The saturation field of the Kondo lattice model on the honeycomb lattice

Spin-½ electrons move on an infinite two-dimensional lattice with sites A and B in each cell. Each site i also has a localized spin ½, labelled i′. Each cell's bonds, with the far end's cell offset in brackets, are A–B, B–A(1,0), B–A(0,1). Each site has three bonds.

  H = −Σ_bonds t T_ij + Σ_sites J_K S_i·S_i′,

with T_ij = Σ_σ (c†_iσ c_jσ + h.c.) and S_i the spin at i. Here t = 1 and J_K = 4. There is n = 1 electron per site. A field adds −ω times the total Sᶻ. What is the least ω = ω_c at which the state with all spins up is a ground state?

Bounds are rounded outwards (lower ones down, upper ones up), and Lanczos's values of Δ up; a tiny safety margin can shift even round values. Percentages come from the printed bounds.

A lower bound on ω_c. The polarized state cannot hop, and is an eigenstate of H with energy 1 per site. If one flipped spin changes H by Δ, a dilute gas of them wins for ω < −Δ. Apply 3 S⁻_A − S⁻_A′ − 3 S⁻_B + S⁻_B′, summed over the cells R with phase exp(ik·R) at k = (0, 0). Lanczos's recursion from this state has the diagonal elements −3.2, −758/835, ≈−2.9103, ≈−1.2791, ≈−2.4662 and squared couplings 13.36, ≈7.7848, ≈10.575, ≈8.5300. Numbers marked ≈ are rounded from exact fractions, which the later steps use. Two vectors give Δ = −343/167 − √(915849/697225 + 13.36) ≤ −5.8845, and further ones −6.7302, −7.2462 and −7.4929.
A larger basis has every configuration, up to translation, that H reaches in a few steps from a flip within one site. With 130 of them, the lowest Δ is about −7.749 at k = (0, 0), −7.371 at (0, π/2), −6.392 at (0, π), −7.248 at (π/3, −π/3), −5.957 at (2π/3, −2π/3), −7.088 at (2π/3, 2π/3) and −6.661 at (π, π/2). At k = (0, 0) the proved bounds are:
steps | configurations | ω_c is at least
1 | 10 | 6.0000
2 | 22 | 6.7521
3 | 40 | 7.2915
4 | 64 | 7.5128
6 | 130 | 7.7486
9 | 274 | 7.8795
12 | 472 | 7.9275
The flip can also fall apart. A hole at k = (0, 0) changes H by at most −4.0000, and a distant down electron at k = (0, 0) by at most −4.0000, so ω_c ≥ 8, which is better.

An upper bound. Spread the terms of one cell of H − ωSᶻ over equivalent places in a cluster operator h. The whole is then a positive sum of symmetric copies of h, so if all spins up is lowest in each, it is an exact ground state. The table has the least ω for which this was proved, with each type of term's total shared equally and with the shares optimized. All sites are equivalent. Sites are named by position, so B10 is site B of cell (1,0).
row | sites | bonds | equal weights | optimized | excess over 8 | seconds
(a) | A00 B00 | 1 | 8.325 | 8.325 | 4.1% | <0.1
(b) | A00 B00 A01 | 2 | 8.601 | 8.225 | 2.8% | 0.2
(c) | A00 B00 A01 A10 | 3 | 9.124 | 8.173 | 2.2% | 0.7

Row (a), with sites numbered from 1 as listed, has bonds 12. At ω = 8.33, take
  h = −3 T_12 + 8(S_1·S_1′ + S_2·S_2′)/2 − 16.66(Sᶻ_1 + Sᶻ_2)/2 − 16.66(Sᶻ_1′ + Sᶻ_2′)/2.
All spins up has −14.66. With Sᶻ lower by ½, 1, 3/2, … the lowest levels exceed that by about 0.17, 0.005, 5.14, 6.87, 13.47, 16.67, 25.16, 33.32. So ω_c ≤ 8.33. The table's 8.325 has a separate certificate, not shown, with less rounded coefficients.

Row (b) has bonds 12 23. At ω = 8.23, take
  h = −3(T_12 + T_23)/2 + 2.775(S_1·S_1′ + S_3·S_3′)/2 + 5.225 S_2·S_2′ − 7.414(Sᶻ_1 + Sᶻ_3)/2 − 9.046 Sᶻ_2 − 5.725(Sᶻ_1′ + Sᶻ_3′)/2 − 10.735 Sᶻ_2′.
All spins up has −14.46. The levels exceed that by about 0.07, 0.004, 1.35, 2.02, 4.04, 4.95, 7.38, 9.62, 13.98, 17.15, 26.11, 32.92. So ω_c ≤ 8.23. The table's 8.225 has a separate certificate.

Row (c) has bonds 12 23 24. At ω = 8.18, take
  h = −3(T_12 + T_23 + T_24)/3 + 3.049(S_1·S_1′ + S_3·S_3′ + S_4·S_4′)/3 + 4.951 S_2·S_2′ − 7.546(Sᶻ_1 + Sᶻ_3 + Sᶻ_4)/3 − 8.814 Sᶻ_2 − 6.253(Sᶻ_1′ + Sᶻ_3′ + Sᶻ_4′)/3 − 10.107 Sᶻ_2′.
All spins up has −14.36. The levels exceed that by about 0.04, 0.004, 0.91, 1.34, 2.23, 2.69, 4.11, 4.99, 6.72, 8.25, 10.01, 11.53, 15.34, 17.88, 26.45, 32.72. So ω_c ≤ 8.18. The table's 8.173 has a separate certificate.

Row (c) is best, and equal weights reach only 8.325. Result: 8 ≤ ω_c ≤ 8.173. So no larger complex can lie more than 0.173 per flip below the best of the trial states. The upper bound comes from the separate certificate for row (c).